Spectral gap of a quantum graph with eleven vertices and 14 wires

The wires are AD, BC, DF, DI of length 1; AB, AE, BG, CE, CG, EH, FG, FJ of length 2; GH, HK of length 4. The Hamiltonian is −d²/dx², with ψ continuous and outgoing slopes that add up to zero at each vertex, so λ₁ = 0. Bound the gap λ₂. Does an extra wire raise it or lower it?

Bounds are rounded outwards (lower ones down, upper ones up). Percentages and ratios come from the printed bounds.

Cutting DI, FJ or HK disconnects the graph, so rearrangement compares it only with an interval of the same length 28 (Nicaise): λ₂ ≥ π²/784 ≥ 0.0125.

From above, take ψ linear on each wire, with A = −3, B = −2, C = −2, D = −4, E = 0, F = −4, G = −2, H = 5, I = −4, J = −5, K = 12.

wire | ℓ | ∫ψ′² | ∫ψ | ∫ψ²
AB | 2 | 1/2 | −5 | 38/3
AD | 1 | 1 | −7/2 | 37/3
AE | 2 | 9/2 | −3 | 6
BC | 1 | 0 | −2 | 4
BG | 2 | 0 | −4 | 8
CE | 2 | 2 | −2 | 8/3
CG | 2 | 0 | −4 | 8
DF | 1 | 0 | −4 | 16
DI | 1 | 0 | −4 | 16
EH | 2 | 25/2 | 5 | 50/3
FG | 2 | 2 | −6 | 56/3
FJ | 2 | 1/2 | −9 | 122/3
GH | 4 | 49/4 | 6 | 76/3
HK | 4 | 49/4 | 34 | 916/3
all | 28 | 95/2 | −3/2 | 1477/3

With its mean removed, λ₂ ≤ (95/2)/(1477/3 − (−3/2)²/28) = 15960/165397 ≤ 0.09650.

On all such functions, ∫ψ′² − 0.093∫ψ² has the diagonal (1.845, 1.845, 1.845, 2.907, 1.314, 1.845, 1.44, 0.69, 0.969, 0.438, 0.126) and the off-diagonals −1.0155 for ℓ = 1, −0.531 for ℓ = 2 and −0.312 for ℓ = 4. Of its pivots 1.85, 1.69, 1.24, 2.27, 0.761, 1.35, −0.094, 6.13, 0.633, 0.312, 0.0061, one is negative, so these functions' gap exceeds 0.093. The rest of a general ψ vanishes at the vertices, adds its energy without a cross term, and costs at least π²/16. By Cauchy–Schwarz, 1/λ₂ ≤ 1/0.093 + 16/π², so λ₂ ≥ 0.08081. Dividing the wires into equal elements, the same two arguments give:

length | nodes | lower | upper | width/upper | time
1 | 25 | 0.08685 | 0.08763 | 0.89% | 2 ms
1/2 | 53 | 0.08695 | 0.08716 | 0.24% | 3 ms
1/4 | 109 | 0.086985 | 0.087034 | 0.056% | 7 ms
1/8 | 221 | 0.086991 | 0.087004 | 0.015% | 30 ms

On a wire of length ℓ, a solution of energy k² is fixed by its end values, which allows an exact count. The number of levels below k² is Σ⌊kℓ/π⌋ plus the number of negative Gaussian pivots of the vertex matrix with diagonal Σ cot kℓ and off-diagonals −1/sin kℓ.

Here every kℓ is below π, so only the pivots count.

k | pivots, A to K | count
0.29494 | 6.28, 5.76, 4.23, 7.74, 2.63, 4.61, −0.161, 39.2, 2.16, 1.07, 5.7×10⁻⁵ | 1
0.29495 | 6.28, 5.76, 4.23, 7.74, 2.63, 4.61, −0.161, 39.2, 2.16, 1.07, −2.1×10⁻⁵ | 2

The count alone gives 0.0869896 ≤ λ₂ ≤ 0.0869956, and its lower bound is 7.0 times the first one. The elements' best lower bound is sharper, so in all 0.086991 ≤ λ₂ ≤ 0.0869956.

An extra wire adds both a connection and some length. The same count is repeated for four of the 55 pairs of vertices, starting where the trial ψ differs most.

added | ℓ | trial ψ at its vertices | new λ₂ ≥ | new λ₂ ≤ | change of midpoint
JK | 1 | −5, 12 | 0.15688 | 0.15689 | +80%
JK | 3 | −5, 12 | 0.11440 | 0.11441 | +32%
JK | 8 | −5, 12 | 0.061049 | 0.061050 | −30%
BH | 1 | −2, 5 | 0.12036 | 0.12037 | +38%
BH | 3 | −2, 5 | 0.10464 | 0.10465 | +20%
BH | 8 | −2, 5 | 0.089198 | 0.089199 | +2.5%
BD | 1 | −2, −4 | 0.086479 | 0.086480 | −0.59%
BD | 3 | −2, −4 | 0.083258 | 0.083259 | −4.3%
BD | 8 | −2, −4 | 0.073380 | 0.073381 | −16%
AD | 1 | −3, −4 | 0.086239 | 0.086240 | −0.87%
AD | 3 | −3, −4 | 0.082469 | 0.082470 | −5.2%
AD | 8 | −3, −4 | 0.070250 | 0.070251 | −19%

Among these, the largest rise is 80%, for JK of length 1, and the largest fall is 30%, for JK of length 8.